Order of two Bloch levels at M in a tetragonal lattice with space group P4₂/mnm

A particle in the infinite continuum has H = −∇² + V, with

V = 0.5 C₁ − 0.6 C₂
C₁ = sin 2x sin y + sin x sin 2y
C₂ = cos 2x cos y cos z + cos x cos 2y cos z

The coordinates are the phases bᵢ·r of the cell's reciprocal basis, so ∇² = ∂x² + ∂y² + 1.5∂z², with energies in units of ħ²b₁²/2m. Reciprocal vectors G = (h, j, l) have integer entries, and |G|² = h² + j² + 1.5l².

At Bloch vector k = (1/2, 1/2, 0), sector A is even under (x, y, z) → (y + π, −x + π, −z + π) and (x, y, −z). Sector B is even under (y, x, z), and odd under (−y, −x, z) and (x, y, −z). Bound their lowest levels, E_A and E_B, and Δ = E_B − E_A.

Bounds and percentage ranges are rounded outwards (lower limits down, upper ones up), and each term in a sum's upper bound is rounded up. Percentages and bounds on Δ come from the printed numbers.

Term by term V ≥ −(0.5×2 + 0.6×2) = −2.2, and subdividing the cell proves V ≥ v = −1.21.

Sector A has symmetrized waves of kinetic energy 0.5, 2, 2.5, …, of which 13 are needed.

function | kinetic energy t | mean square
f₁ = sin(x/2) cos(y/2) | 0.5 | 1/4
f₂ = sin(3x/2 + y/2) − sin(x/2 − 3y/2) | 2.5 | 1
f₃ = sin(3x/2 − y/2) − sin(x/2 + 3y/2) | 2.5 | 1
f₄ = sin(3x/2 + y/2) cos z + sin(x/2 − 3y/2) cos z | 4 | 1/2
f₅ = sin(3x/2 − y/2) cos z + sin(x/2 + 3y/2) cos z | 4 | 1/2
f₆ = sin(5x/2 + y/2) + sin(x/2 − 5y/2) | 6.5 | 1
f₇ = sin(5x/2 − y/2) + sin(x/2 + 5y/2) | 6.5 | 1
f₈ = sin(5x/2 + y/2) cos z − sin(x/2 − 5y/2) cos z | 8 | 1/2
f₉ = sin(5x/2 − y/2) cos z − sin(x/2 + 5y/2) cos z | 8 | 1/2
f₁₀ = sin(5x/2 + 3y/2) − sin(3x/2 − 5y/2) | 8.5 | 1
f₁₁ = sin(5x/2 − 3y/2) − sin(3x/2 + 5y/2) | 8.5 | 1
f₁₂ = sin(5x/2 + 3y/2) cos z + sin(3x/2 − 5y/2) cos z | 10 | 1/2
f₁₃ = sin(5x/2 − 3y/2) cos z + sin(3x/2 + 5y/2) cos z | 10 | 1/2

C₁f₁ = (1/8) f₂ − (1/8) f₃ − (1/8) f₆ + (1/8) f₇ − (1/8) f₁₀ + (1/8) f₁₁
C₂f₁ = −(1/8) f₄ − (1/8) f₅ + (1/8) f₈ + (1/8) f₉ + (1/8) f₁₂ + (1/8) f₁₃
Vf₁ = 0.0625 f₂ − 0.0625 f₃ + 0.075 f₄ + 0.075 f₅ − 0.0625 f₆ + 0.0625 f₇ − 0.075 f₈ − 0.075 f₉ − 0.0625 f₁₀ + 0.0625 f₁₁ − 0.075 f₁₂ − 0.075 f₁₃

So f₁ has energy θ = 0.5, and squared couplings (after normalization) w₂ = 0.0625²×4 = 0.015625, w₃ = 0.0625²×4 = 0.015625, w₄ = 0.075²×2 = 0.01125, w₅ = 0.075²×2 = 0.01125, w₆ = 0.0625²×4 = 0.015625, w₇ = 0.0625²×4 = 0.015625, w₈ = 0.075²×2 = 0.01125, w₉ = 0.075²×2 = 0.01125, w₁₀ = 0.0625²×4 = 0.015625, w₁₁ = 0.0625²×4 = 0.015625, w₁₂ = 0.075²×2 = 0.01125 and w₁₃ = 0.075²×2 = 0.01125. W = V − v is nonnegative with mean 1.21 in f₁, so Cauchy–Schwarz gives W ≥ |Wf₁⟩⟨Wf₁|/⟨f₁, Wf₁⟩ (Aronszajn). This rank-one term lifts the lowest level of −∇² + v from −0.71 to at least E, for any E between that and the next level, 0.79, at which Σ w/(t + v − E) ≤ 1.21²/(E + 0.71) − 1.21. At E = 0.439 the left side is 0.03125/0.851 + 0.0225/2.351 + 0.03125/4.851 + 0.0225/6.351 + 0.03125/6.851 + 0.0225/8.351 ≤ 0.0368 + 0.0096 + 0.0065 + 0.0036 + 0.0046 + 0.0027 = 0.0638 and the right is at least 0.0642, so E_A ≥ 0.439. V averages 0.25 in f₂, so f₁ + u f₂ has energy (0.5 + 0.5 u + 11 u²)/(1 + 4 u²), and u = −0.028 gives E_A ≤ 0.494.

Sector B starts at t = 2, 4, 4, …, of which seven are needed.

function | t | mean square
g₁ = sin(x/2 + y/2) sin z | 2 | 1/4
g₂ = sin(3x/2 + y/2) sin z + sin(x/2 + 3y/2) sin z | 4 | 1/2
g₃ = sin(5x/2 − y/2) sin z − sin(x/2 − 5y/2) sin z | 8 | 1/2
g₄ = sin(3x/2 + y/2) sin 2z + sin(x/2 + 3y/2) sin 2z | 8.5 | 1/2
g₅ = sin(5x/2 + 3y/2) sin z + sin(3x/2 + 5y/2) sin z | 10 | 1/2
g₆ = sin(5x/2 − y/2) sin 2z − sin(x/2 − 5y/2) sin 2z | 12.5 | 1/2
g₇ = sin(5x/2 + 3y/2) sin 2z + sin(3x/2 + 5y/2) sin 2z | 14.5 | 1/2

C₁g₁ = (1/4) g₂ + (1/4) g₃ − (1/4) g₅
C₂g₁ = −(1/8) g₄ + (1/8) g₆ + (1/8) g₇
Vg₁ = 0.125 g₂ + 0.125 g₃ + 0.075 g₄ − 0.125 g₅ − 0.075 g₆ − 0.075 g₇

Here θ = 2, and w₂ = 0.125²×2 = 0.03125, w₃ = 0.125²×2 = 0.03125, w₄ = 0.075²×2 = 0.01125, w₅ = 0.125²×2 = 0.03125, w₆ = 0.075²×2 = 0.01125 and w₇ = 0.075²×2 = 0.01125. Now W has mean 1.21, and E = 1.949 lies between 0.79 and 2.79. The sum is 0.03125/0.841 + 0.03125/4.841 + 0.01125/5.341 + 0.03125/6.841 + 0.01125/9.341 + 0.01125/11.341 ≤ 0.0372 + 0.0065 + 0.0022 + 0.0046 + 0.0013 + 0.0010 = 0.0528, against 1.21²/1.159 − 1.21 ≥ 0.0532, so E_B ≥ 1.949. V averages 0 in g₂, so g₁ + u g₂ has energy (2 + 0.5 u + 8 u²)/(1 + 2 u²), and u = −0.062 gives E_B ≤ 1.985.

So far 1.455 ≤ Δ ≤ 1.546, which already puts A lower. Now let P project on a sector's n functions of least kinetic energy, listed above or not. Ritz's upper bound ignores the rest. Schur's lower bound keeps the couplings to them, but lowers V to −1.21 among them. Aronszajn's lowers W = V + 1.21 ≥ 0 to WP(PWP)⁻¹PW, and also bounds the second level, which Temple's inequality needs.

sector | n | Ritz (upper) | Schur | Aronszajn | Temple | (upper − best lower)/splitting | time
A | 1 | 0.500 | 0.436 | 0.439 | −0.057 | 4.0% | 4 ms
A | 4 | 0.485 | 0.456 | 0.457 | 0.391 | 1.9% | 4 ms
A | 11 | 0.473 | 0.461 | 0.461 | 0.417 | 0.80% | 5 ms
A | 25 | 0.463093 | 0.462995 | 0.462996 | 0.462160 | 0.0064% | 7 ms
A | 57 | 0.4630100 | 0.4630030 | 0.4630030 | 0.4628945 | 0.00046% | 13 ms
B | 1 | 2.000 | 1.947 | 1.949 | 1.838 | 3.4% | 3 ms
B | 3 | 1.985 | 1.968 | 1.968 | 1.928 | 1.1% | 5 ms
B | 7 | 1.9790 | 1.9699 | 1.9700 | 1.9414 | 0.60% | 5 ms
B | 18 | 1.9723 | 1.9711 | 1.9711 | 1.9653 | 0.080% | 6 ms
B | 40 | 1.9712789 | 1.9712751 | 1.9712752 | 1.9712280 | 0.00025% | 10 ms

Hence 1.5082652 ≤ Δ ≤ 1.5082759, and A is lower. Among all the levels at this k (uncertified), E_A is shared by bands 3 and 4 and E_B is shared by bands 11 and 12.

First-order perturbation theory gives Δ = 1.5. Second order gives 0.5 − 0.03125/2 − 0.0225/3.5 − 0.03125/6 − 0.0225/7.5 − 0.03125/8 − 0.0225/9.5 ≈ 0.4634634 for A, which is provably too high, by 0.030% to 0.031% of |Δ|. For B it gives 2 − 0.03125/2 − 0.03125/6 − 0.01125/6.5 − 0.03125/8 − 0.01125/10.5 − 0.01125/12.5 ≈ 1.9715582, which is provably too high, by about 0.019% of |Δ|.

Against E_A ≈ 0.46300, at n = 11 the Ritz value, 0.47245, is 0.00945 too high and the Schur bound, 0.46137, is 0.00163 too low. The omitted part of the state has mean kinetic energy 8.7 and mean potential −0.004 (uncertified), where the bound assumes −1.21. Giving every omitted function the least of their kinetic energies, 8, makes the Schur bound 0.45995, which multiplies its error by 1.9. Using the floor −2.2 instead makes the Schur bound 0.45955, which multiplies its error by 2.1.